Certified correlations of the spin-½ Heisenberg ladder with decorated rungs

Each cell n ∈ ℤ has spins aₙ, bₙ and cₙ of length ½ (ħ = 1), and

H = Σₙ [aₙ·aₙ₊₁ + cₙ·cₙ₊₁ − aₙ·bₙ − bₙ·cₙ].

Bound the mean of O = bₙ·bₙ₊₁, averaged over n, in every ground state, and then other correlations.

Bounds, including those on probabilities, are rounded outwards (lower ones down, upper ones up). Widths and probabilities come from the printed bounds.

The spectrum of O runs from −0.75 to 0.25. A matrix-product state of bond dimension χ = 48 has energy at most U = −1.2601 per cell. A ground state of H is a trial state for H + tΣₙO, so if that operator's energy is at least L(t), then t⟨O⟩ ≥ L(t) − U.

For t = 2, that operator is the sum of the translates of

K = 0.5 a₂·a₃ + 0.5 a₃·a₄ + 0.5 c₁·c₂ + 0.5 c₂·c₃ − 0.1 a₂·b₂ − 0.9 a₃·b₃ − 0.9 b₂·c₂ − 0.1 b₃·c₃ + 2 b₂·b₃.

The lowest sectors of K begin at −2.632 for total spin 0, −2.609 for 1 and −1.937 for 2. So ⟨O⟩ ≥ (−2.632 + 1.2601)/2 ≥ −0.686.

For t = −0.5, take

K = 0.55 a₂·a₃ + 0.45 a₃·a₄ + 0.45 c₁·c₂ + 0.55 c₂·c₃ − 0.49 a₂·b₂ − 0.51 a₃·b₃ − 0.51 b₂·c₂ − 0.49 b₃·c₃ − 0.5 b₂·b₃.

The lowest sectors of K begin at −1.310 for total spin 0, −1.312 for 1 and −1.293 for 2. So ⟨O⟩ ≤ (−1.312 + 1.2601)/(−0.5) ≤ 0.104.

Averaged over translations, any state's density matrix on the consecutive sites a₁, b₁, c₁, a₂, b₂, c₂, a₃, b₃, c₃, a₄, b₄ (written a₁…b₄) has equal marginals on its first and last eight spins. Minimizing the energy over all such matrices, at round values of t picked with hindsight from the optimization below, gives:

t | L(t) | ⟨O⟩
−0.5 | −1.251 | ≤ −0.018
−0.2 | −1.2348 | ≤ −0.126
−0.1 | −1.2736 | ≤ 0.135
1 | −1.733 | ≥ −0.473
2 | −2.182 | ≥ −0.461
5 | −3.607 | ≥ −0.470

With t optimized for each side, and shown rounded, the interval closes as follows. Each row rests on separate certificates, which are not printed. At infinite t, H drops out, which leaves a bound on O alone, such as an end of its spectrum. Widths are fractions of the operator's spectral range.

best cluster tried of each length, by L(0) | L(0) | best t (lower, upper) | ⟨O⟩ | width | time
a₁…c₂ | −1.725 | ∞, −∞ | −0.75 to 0.25 | 100% | 0.05 s
a₁…a₃ | −1.538 | 60, −∞ | −0.75 to 0.25 | 100% | 0.08 s
c₁…a₄ | −1.362 | 1.085, −0.353 | −0.659 to 0.021 | 68% | 0.1 s
a₁…c₃ | −1.316 | 2.28, −0.216 | −0.465 to −0.133 | 33% | 0.2 s
b₁…b₄ | −1.314 | 2.19, −0.237 | −0.462 to −0.158 | 30% | 0.5 s
a₁…b₄ | −1.313 | 2.1, −0.253 | −0.461 to −0.168 | 29% | 3 s

Without any U, a₁…b₄ allows −0.501 to 0.25; with U = −0.99999 (χ = 1), −0.501 to 0.25; with U = −1.114 (χ = 2), −0.495 to 0.230; with U = −1.23 (χ = 4), −0.473 to −0.050; with U = −1.2502 (χ = 8), −0.466 to −0.129.

The same method bounds other means. The last two columns, from the density matrix that gives L(0) and from the trial state, are uncertified.

operator | spectral range | proved on a₁…b₄ | width | at L(0) | trial state
aₙ·aₙ₊₁ | 1 | −0.490 to −0.361 | 13% | −0.442 | −0.408
aₙ·bₙ | 1 | 0.109 to 0.25 | 14% | 0.215 | 0.222
cₙ·aₙ₊₁ | 1 | −0.314 to 0.010 | 32% | −0.155 | −0.176
aₙ·cₙ | 1 | −0.008 to 0.236 | 24% | 0.149 | 0.172
bₙ·aₙ₊₁ | 1 | −0.424 to −0.095 | 33% | −0.265 | −0.261
bₙ·bₙ₊₁ | 1 | −0.461 to −0.168 | 29% | −0.397 | −0.332
cₙ·aₙ₊₂ | 1 | −0.016 to 0.244 | 26% | 0.148 | 0.157
bₙ·aₙ₊₂ | 1 | 0.062 to 0.25 | 19% | 0.212 | 0.200
aₙ·aₙ₊₂ | 1 | 0.117 to 0.25 | 13% | 0.250 | 0.199

These averages over n have consequences. The spins aₙ and aₙ₊₁ are entangled for at least some n, as −0.361 < −0.25, the limit for separable states, and form a singlet with mean probability 61.1 to 74.0%. The signs of ⟨cₙ·aₙ₊₁⟩, ⟨aₙ·cₙ⟩ and ⟨cₙ·aₙ₊₂⟩ stay open.